Bound states of a waveguide link with two leads

· · · ← A · ·
· · · · B · ↑
C D E F G H I
J · · · K L ·

The lettered columns are 3, 5, 3, 4, 3, 4 and 3 wide, and the rows, from the top, 3, 3, 4 and 3 high. Each arrow continues its row or column to infinity. With hard walls, bound the eigenvalues λₙ of −∇² below the continuum.

Bounds are rounded outwards (lower ones down, upper ones up). Gaps and binding energies come from the printed numbers.

The leads are 3 wide, so the continuum's edge is π²/9 = 1.096623. Cutting off the leads and separating these pieces, with Neumann conditions on all sides that aren't entirely wall, can only lower any level that lies below the edge:

piece | size | hard on | levels/π²
A | 3×3 | right, top | (1/6)² + (1/6)² = 1/18; too high: (1/6)² + (1/2)² = 5/18
B | 3×3 | left, right | too high: (1/3)² + 0 = 1/9
C | 3×4 | left, top | (1/6)² + (1/8)² = 25/576; too high: (1/6)² + (3/8)² = 97/576
DEF | 12×4 | bottom, top | 0 + (1/4)² = 1/16; (1/12)² + (1/4)² = 5/72; (1/6)² + (1/4)² = 13/144; too high: (1/4)² + (1/4)² = 1/8
GK | 3×7 | bottom | 0 + (1/14)² = 1/196; 0 + (3/14)² = 9/196; too high: (1/3)² + (1/14)² = 205/1764
HL | 4×7 | bottom, top | 0 + (1/7)² = 1/49; 0 + (2/7)² = 4/49; (1/4)² + (1/7)² = 65/784; too high: (1/4)² + (2/7)² = 113/784
I | 3×4 | right, bottom | (1/6)² + (1/8)² = 25/576; too high: (1/6)² + (3/8)² = 97/576
J | 3×3 | left, right, bottom | too high: (1/3)² + (1/6)² = 5/36

With eleven values below 1/9, at most eleven levels lie there. Hard walls around CDEF (15×4, with 241/3600, 289/3600 and 41/400) and GHKL (7×7, with 2/49, 5/49 and 5/49) prove at least six.

Cut each lead off. A hard wall at the cut raises the levels. A Robin wall with the coefficient κ = √(t − ε), where t is that lead's threshold, can only lower any level that lies below the energy ε. With ε at the edge, finite elements (Lehmann–Goerisch from below, Ritz from above) bracket the count:

lead kept, in widths | Robin levels ≥ | hard levels ≤ | count | time
0 | 0.3282, 0.5978, 0.6524, 0.7251, 0.7942, 0.9140, 0.9534, 1.020, 1.160 | 0.3313, 0.6173, 0.6634, 0.7627, 0.8383, 0.9443, 1.128 | 6 to 8 | 0.6 s
1/2 | 0.3299, 0.6104, 0.6584, 0.7460, 0.8072, 0.9413, 0.9981, 1.036, 1.159 | 0.3302, 0.6123, 0.6598, 0.7518, 0.8153, 0.9434, 1.074, 1.109 | 7 to 8 | 0.6 s
3/2 | 0.3300, 0.6113, 0.6590, 0.7489, 0.8108, 0.9425, 1.021, 1.046, 1.155 | 0.3301, 0.6115, 0.6592, 0.7491, 0.8112, 0.9428, 1.037, 1.059, 1.163 | 8 | 0.6 s

Putting ε at each level gives the lower bounds below, and trial tails that decay at the rate κ give the upper ones. Binding is the edge minus the upper bound.

n | κ | lower | upper | binding/edge | gap/binding
1 | 0.8754 | 0.330053 | 0.330055 | 69.9% | 0.00026%
2 | 0.6965 | 0.611375 | 0.611395 | 44.2% | 0.0041%
3 | 0.6613 | 0.659096 | 0.659103 | 39.9% | 0.0016%
4 | 0.5895 | 0.748988 | 0.749002 | 31.7% | 0.0040%
5 | 0.5343 | 0.810998 | 0.811007 | 26.0% | 0.0032%
6 | 0.3923 | 0.942600 | 0.942614 | 14.0% | 0.0091%
7 | 0.2616 | 1.02813 | 1.02817 | 6.24% | 0.058%
8 | 0.2127 | 1.05134 | 1.05137 | 4.13% | 0.066%

So exactly eight levels lie below the edge. The maps give the trial probabilities in percent (uncertified), with the sign of ψ, or ± where both signs matter.

n = 1, with under 1% in the leads:
 ·  ·  ·  · <1  ·  ·
 ·  ·  ·  ·  1  ·  ·
<1 <1 <1  3 31 38  2
<1  ·  ·  · 10 15  ·

n = 2, with under 1% in the leads:
  ·   ·   ·   ·  <1   ·   ·
  ·   ·   ·   ·  +1   ·   ·
 +1  +8 +11 +28 +21 −18  −7
 <1   ·   ·   ·  <1  −5   ·

n = 3, with under 1% in the leads:
  ·   ·   ·   ·  <1   ·   ·
  ·   ·   ·   ·  −1   ·   ·
+13 +49 +14  ±2  −7  +7  +4
 +1   ·   ·   ·  −1  +1   ·

n = 4, with 1% in the leads:
  ·   ·   ·   ·  <1   ·   ·
  ·   ·   ·   ·  <1   ·   ·
−15 −15 +15 +20  −3 ±11 +13
 −1   ·   ·   ·  −4  −2   ·

n = 5, with 2% in the leads:
  ·   ·   ·   ·  <1   ·   ·
  ·   ·   ·   ·  −2   ·   ·
 −9  ±8 +12  ±4 ±13 ±11 −13
 −1   ·   ·   ·  +9 +16   ·

n = 6, with under 1% in the leads:
  ·   ·   ·   ·  −1   ·   ·
  ·   ·   ·   ·  −3   ·   ·
+17 ±24  ±7 +25  −9  ±4  <1
 +2   ·   ·   ·  +2  +6   ·

n = 7, with 28% in the leads:
  ·   ·   ·   · +39   ·   ·
  ·   ·   ·   · +15   ·   ·
 +1  −2  ±1  ±1  ±3  ±2  −4
 <1   ·   ·   ·  −2  +2   ·

n = 8, with 22% in the leads:
  ·   ·   ·   ·  +7   ·   ·
  ·   ·   ·   ·  +1   ·   ·
 −1  +1  −1  ±1  ±6 −20 +21
 <1   ·   ·   · +15  ±4   ·